Ground-state bootstrap of an anharmonic well in a magnetic field

A spinless particle of unit mass and charge moves in ℝ², with ħ = 1, in a uniform field B = 1 across the plane. H = ½(p − A)² + V, with A = ½B(−y, x) and
  V = 0.5x² + 0.5x⁴ + 0.5y² + 0.5y⁴ + 0.5x²y − 0.25x²y² − 0.5y.
Bound the ground energy E₀ on both sides.

Bounds, including those on V and trial energies, are rounded outwards (lower ones down, upper ones up). Widths and growth factors come from the printed numbers, and keep two significant digits.

Expanded,
  H = 0.5p_x² + 0.5p_y² − 0.5xp_y + 0.5yp_x + 0.5x⁴ − 0.25x²y² + 0.5y⁴ + 0.5x²y + 0.625x² + 0.625y² − 0.5y.
Means are averaged over the symmetry x → −x with complex conjugation. The equations of motion are
  i[H, x] = p_x + 0.5y
  i[H, y] = p_y − 0.5x
  i[H, p_x] = 0.5p_y − 2x³ + 0.5xy² − xy − 1.25x
  i[H, p_y] = −0.5p_x + 0.5x²y − 2y³ − 0.5x² − 1.25y + 0.5
and stationarity gives
  O = x: ⟨p_x⟩ + 0.5⟨y⟩ = 0
  O = p_y: −0.5⟨p_x⟩ + 0.5⟨x²y⟩ − 2⟨y³⟩ − 0.5⟨x²⟩ − 1.25⟨y⟩ + 0.5 = 0
  O = xy: ⟨xp_y⟩ + ⟨yp_x⟩ − 0.5⟨x²⟩ + 0.5⟨y²⟩ = 0
  O = xp_x: ⟨p_x²⟩ + 0.5⟨xp_y⟩ + 0.5⟨yp_x⟩ − 2⟨x⁴⟩ + 0.5⟨x²y²⟩ − ⟨x²y⟩ − 1.25⟨x²⟩ = 0
  O = yp_y: ⟨p_y²⟩ − 0.5⟨xp_y⟩ − 0.5⟨yp_x⟩ + 0.5⟨x²y²⟩ − 2⟨y⁴⟩ − 0.5⟨x²y⟩ − 1.25⟨y²⟩ + 0.5⟨y⟩ = 0
No operator lowers the ground energy, so ⟨O†[H, O]⟩ ≥ 0:
  O = x − iy: −⟨xp_y⟩ + ⟨yp_x⟩ + 0.5⟨x²⟩ + 0.5⟨y²⟩ + 1 ≥ 0
  O = p_x + ip_y: −0.5⟨p_x²⟩ − 0.5⟨p_y²⟩ + 2⟨x³p_y⟩ + 0.5⟨x²yp_x⟩ − 0.5⟨xy²p_y⟩ − 2⟨y³p_x⟩ − 0.5⟨x²p_x⟩ + ⟨xyp_y⟩ + 1.25⟨xp_y⟩ − 1.25⟨yp_x⟩ + 0.5⟨p_x⟩ + 2.75⟨x²⟩ + 2.75⟨y²⟩ + 0.5⟨y⟩ + 1.25 ≥ 0
  O = p_x − ip_y: 0.5⟨p_x²⟩ + 0.5⟨p_y²⟩ − 2⟨x³p_y⟩ − 0.5⟨x²yp_x⟩ + 0.5⟨xy²p_y⟩ + 2⟨y³p_x⟩ + 0.5⟨x²p_x⟩ − ⟨xyp_y⟩ − 1.25⟨xp_y⟩ + 1.25⟨yp_x⟩ − 0.5⟨p_x⟩ + 2.75⟨x²⟩ + 2.75⟨y²⟩ + 0.5⟨y⟩ + 1.25 ≥ 0
  O = p_x − ix: −⟨p_x²⟩ + 0.5⟨xp_y⟩ − 0.5⟨yp_x⟩ − 2⟨x⁴⟩ + 0.5⟨x²y²⟩ − ⟨x²y⟩ + 1.75⟨x²⟩ − 0.25⟨y²⟩ + 0.5⟨y⟩ + 1.125 ≥ 0
  O = p_y − iy: −⟨p_y²⟩ + 0.5⟨xp_y⟩ − 0.5⟨yp_x⟩ + 0.5⟨x²y²⟩ − 2⟨y⁴⟩ − 0.5⟨x²y⟩ − 0.25⟨x²⟩ + 1.75⟨y²⟩ + 0.5⟨y⟩ + 1.125 ≥ 0
Products of x and p are Weyl-ordered.

The lowest Landau level and V ≥ −0.108, which a sum of squares proves, give E₀ ≥ 0.392. With mixed moments, H equals 1.21 + v†Gv, where the positive pivots of G's Gaussian elimination show that it is a sum of squares:
  v = (ip_y, p_x, y², x², y, ix, 1), G = [0.5, 0.182, 0.077, 0.163, 0.666, −0.25, −0.149; 0.182, 0.5, 0, 0, 0.25, −0.687, 0; 0.077, 0, 0.5, −0.125, 0, 0, −0.144; 0.163, 0, −0.125, 0.5, 0.25, 0, −0.161; 0.666, 0.25, 0, 0.25, 0.913, −0.343, −0.173; −0.25, −0.687, 0, 0, −0.343, 0.947, 0; −0.149, 0, −0.144, −0.161, −0.173, 0, 0.143], pivots ≈ 0.50, 0.43, 0.49, 0.39, 0.0043, 0.0030, 0.012
So E₀ ≥ 1.21.

By themselves, squares O†O with O above weight 2 add nothing, since their leading terms can't cancel. They count in the rows that impose both ⟨O†O⟩ ≥ 0 and ⟨O†[H, O]⟩ ≥ 0. The weights are 1 for x and y and 2 for each momentum. The table has the least and greatest ⟨H⟩ that the constraints allow, for all O up to a weight, from exactly checked semidefinite duals. The width between them is relative to E₀ − min V ≈ 1.53.

constraints | free moments | lower | upper | width | seconds
squares only | 16 | 1.22 | none | — | 0.02
both, weight 2 | 13 | 1.22 | 1.84 | 0.41 | 0.04
both, weight 3 | 27 | 1.4168 | 1.436 | 0.013 | 0.1
both, weight 4 | 43 | 1.4182780 | 1.41846 | 1.2×10⁻⁴ | 0.5
both, weight 5 | 70 | 1.41828492 | 1.41828518 | 1.7×10⁻⁷ | 2

A trial state with 46 oscillator states a mode gives E₀ ≤ 1.41828494. With constraints left out at weight 3, each bound's distance from the opposite end of the best interval, [1.41828492, 1.41828494], grows by the factor in brackets:

restriction | lower | upper
momenta appear in no product | 1.4120 (×4.2) | 1.80 (×22)
no O above weight 2 mixes variables | 1.406 (×8.3) | 1.444 (×1.5)
⟨O†[H, O]⟩ ≥ 0 only to weight 2, stationarity kept | 1.22 (×130) | 1.84 (×24)
⟨O†O⟩ only to weight 2 | 1.22 (×130) | 1.83 (×23)

With ⟨H⟩ at most the trial state's energy, the constraints bound other means, beside uncertified values.

mean of | certified at weight 3 | an optimum with squares only
L = xp_y − yp_x | [0.0103, 0.0141] | 0.0055
x² + y² | [0.6146, 0.6201] | 0.74
y | [0.1348, 0.1431] | 0.10
x² − y² | [−0.0249, −0.0172] | −0.014
(x² + y²)² | [0.712, 0.731] | 0.56

The trial states (x + iy)ᵐ exp(−(x² + y²)/4v) have energies
  m = 0: 0.25/v + 1.25v + 2.75v² ≤ 1.456 at v = 0.3
  m = 1: 0.5/v − 0.5 + 2.5v + 8.25v² ≤ 2.629 at v = 0.27
At B = 0, weight 3 and a trial state put the ground energy in [1.3408, 1.3428], so the diamagnetic shift is in [0.07548, 0.07749]. In other fields, at weight 3:

B | E₀ | ⟨xp_y − yp_x⟩
0.5 | [1.360, 1.381] | [0.0002, 0.015]
1.5 | [1.507, 1.525] | [0.014, 0.032]
2 | [1.628, 1.644] | [0.023, 0.041]